Weighted Anderson clusters for a spin-(½, ½, 3/2) Heisenberg strip with three sites, two triangles and four squares per cell

Each cell n ∈ ℤ has spins aₙ, bₙ and cₙ of lengths ½, ½ and 3/2 (ħ = 1), and

H = Σₙ [aₙ·bₙ + aₙ·cₙ + aₙ·bₙ₊₁ + bₙ·aₙ₊₁ + 0.5 (bₙ·cₙ₊₁ + cₙ·bₙ₊₁) + cₙ·cₙ₊₁].

Bound the ground-state energy per cell, e, by sharing each coupling among its copies in a finite cluster, equally and then optimally.

Gaps come from the printed, rounded bounds.

If the translates of K add up to H, then e is at least K's lowest level. All bounds are verified and rounded outwards. On the consecutive sites a₁, b₁, c₁, a₂, b₂, c₂ (written a₁…c₂), equal shares give

K = (1/2) (a₁·b₁ + a₂·b₂ + a₁·c₁ + a₂·c₂ + b₁·c₂ + c₁·b₂) + a₁·b₂ + b₁·a₂ + c₁·c₂.

The lowest sectors of K begin at −5.5262 for total spin 0 (6 multiplets), −4.901 for 1 (14), −3.646 for 2 (15) and −1.854 for 3 (11). The lowest is a root of 16λ⁴ + 216λ³ + 976λ² + 1638λ + 777. So e ≥ −5.527.

On c₁…c₃, equal shares give

K = (1/2) (a₂·b₂ + a₃·b₃ + a₂·c₂ + a₃·c₃ + b₂·c₃ + c₁·c₂ + c₂·c₃) + a₂·b₃ + b₂·a₃ + (1/4) (c₁·b₂ + c₂·b₃).

The lowest sectors of K begin at −4.903 for total spin ½ (29 multiplets), −4.9094 for 3/2 (46), −4.154 for 5/2 (45) and −2.616 for 7/2 (32). So e ≥ −4.910.

The lowest multiplet has ⟨a₂·b₂⟩ = −0.38 and ⟨a₃·b₃⟩ = −0.57; ⟨a₂·c₂⟩ = −0.67 and ⟨a₃·c₃⟩ = −0.10; ⟨c₁·b₂⟩ = −0.66 and ⟨c₂·b₃⟩ = −0.05; ⟨c₁·c₂⟩ = −2.935 and ⟨c₂·c₃⟩ = −2.910. To first order, moving part of a positive coupling to a copy with a higher mean raises the level, though the joint optimum need not follow this for every copy. Optimizing and rounding gives

K = 1.1 a₂·b₂ − 0.1 a₃·b₃ + 0.65 a₂·c₂ + 0.35 a₃·c₃ + a₂·b₃ + b₂·a₃ + 0.5 b₂·c₃ + 0.1 c₁·b₂ + 0.4 c₂·b₃ + 0.5 c₁·c₂ + 0.5 c₂·c₃.

The lowest sectors of K begin at −4.824 for total spin ½, −4.839 for 3/2, −4.690 for 5/2 and −3.132 for 7/2. So e ≥ −4.839. This cluster's −4.838 in the table below uses the shares before rounding.

Matrix-product states of bond dimension χ give e ≤ −4.121 (χ = 2), −4.332 (χ = 4), −4.412 (χ = 8), −4.456 (χ = 16), −4.469 (χ = 32) and −4.472 (χ = 48). For 8 of the 13 clusters tried, picked by their results, the table has the lower bound with equal shares, that level's total spin, and the bound with optimized shares. A gap is the distance to −4.472 as a fraction of |e| ≈ 4.472.

cluster | spins | states | equal shares | total spin | gap | optimized | gap | time
a₁…c₂ | 6 | 256 | −5.527 | 0 | 24% | −5.527 | 24% | 0.02 s
c₁…c₃ | 7 | 1024 | −4.910 | 3/2 | 9.8% | −4.838 | 8.2% | 0.1 s
a₁…b₃ | 8 | 1024 | −5.587 | 0 | 25% | −5.332 | 19% | 0.1 s
b₁…c₃ | 8 | 2048 | −4.944 | 1 | 11% | −4.705 | 5.2% | 0.2 s
c₁…a₄ | 8 | 2048 | −5.215 | 1 | 17% | −4.838 | 8.2% | 0.1 s
a₁…c₃ | 9 | 4096 | −4.757 | ½ | 6.4% | −4.700 | 5.1% | 0.4 s
b₁…b₄ | 10 | 8192 | −4.903 | 2 | 9.6% | −4.687 | 4.8% | 1 s
a₁…b₄ | 11 | 16384 | −4.843 | ½ | 8.3% | −4.679 | 4.6% | 3 s

So −4.679 ≤ e ≤ −4.472. The lower bound comes from the row a₁…b₄, by a separate certificate that is not printed. On b₁…c₃ optimizing gains 0.239. With the rest kept equal, reweighting aₙ·bₙ, aₙ·cₙ, bₙ·aₙ₊₁ and cₙ·cₙ₊₁ alone recovers 62% of the unrounded gain; bₙ·cₙ₊₁ and cₙ·bₙ₊₁ alone, 63% (separate gains need not add up).

On a₁…b₄, the rounded shares below, listed from left to right, prove e ≥ −4.682. This cluster's −4.679 in the table above uses the shares before rounding. At the optimum, some state of the lowest level gives all copies of a term one mean. The means are uncertified.

term | copies' means at equal shares | new shares | common mean at the optimum | trial state
aₙ·bₙ | −0.39, −0.33, −0.16, −0.32 | 0.11, 0.48, 0.41, 0 | −0.527 | −0.540
aₙ·cₙ | −1.03, −0.48, −0.99 | 0.04, 0.7, 0.26 | −0.653 | −0.700
aₙ·bₙ₊₁ | 0.16, −0.34, 0.03 | 0.13, 0.56, 0.31 | −0.047 | −0.003
bₙ·aₙ₊₁ | −0.04, 0.14, −0.54 | 0.66, 0.34, 0 | −0.054 | −0.003
bₙ·cₙ₊₁ | −0.67, −0.90 | 0.38, 0.12 | −0.560 | −0.564
cₙ·bₙ₊₁ | −0.80, −0.05, −0.64 | 0.05, 0.36, 0.09 | −0.550 | −0.565
cₙ·cₙ₊₁ | −2.93, −2.83 | 0.49, 0.51 | −2.844 | −2.663

Periodic rings have the uncertified energies per cell −3.3715 for 3 cells (above [−4.679, −4.472]) and −4.6470 for 4 (inside).

With coupling J on aₙ·bₙ, aₙ·cₙ, aₙ·bₙ₊₁, bₙ·aₙ₊₁ and cₙ·cₙ₊₁, the cluster c₁…c₃ has these rounded best shares. The upper bounds use χ ≤ 16.

J | equal-share bound | shares of aₙ·bₙ | aₙ·cₙ | cₙ·bₙ₊₁ | cₙ·cₙ₊₁ | e ≥ | e ≤
0.25 | −1.907 | 0.26, −0.01 | 0.18, 0.07 | 0.36, 0.14 | 0.12, 0.13 | −1.871 | −1.743
0.5 | −2.832 | 0.53, −0.03 | 0.35, 0.15 | 0.255, 0.245 | 0.23, 0.27 | −2.787 | −2.593
1.5 | −7.174 | 0.3, 1.2 | 0.8, 0.7 | −0.1, 0.6 | 0.7, 0.8 | −7.112 | −6.438
2 | −9.523 | −0.35, 2.35 | 1.05, 0.95 | −0.25, 0.75 | 1, 1 | −9.457 | −8.468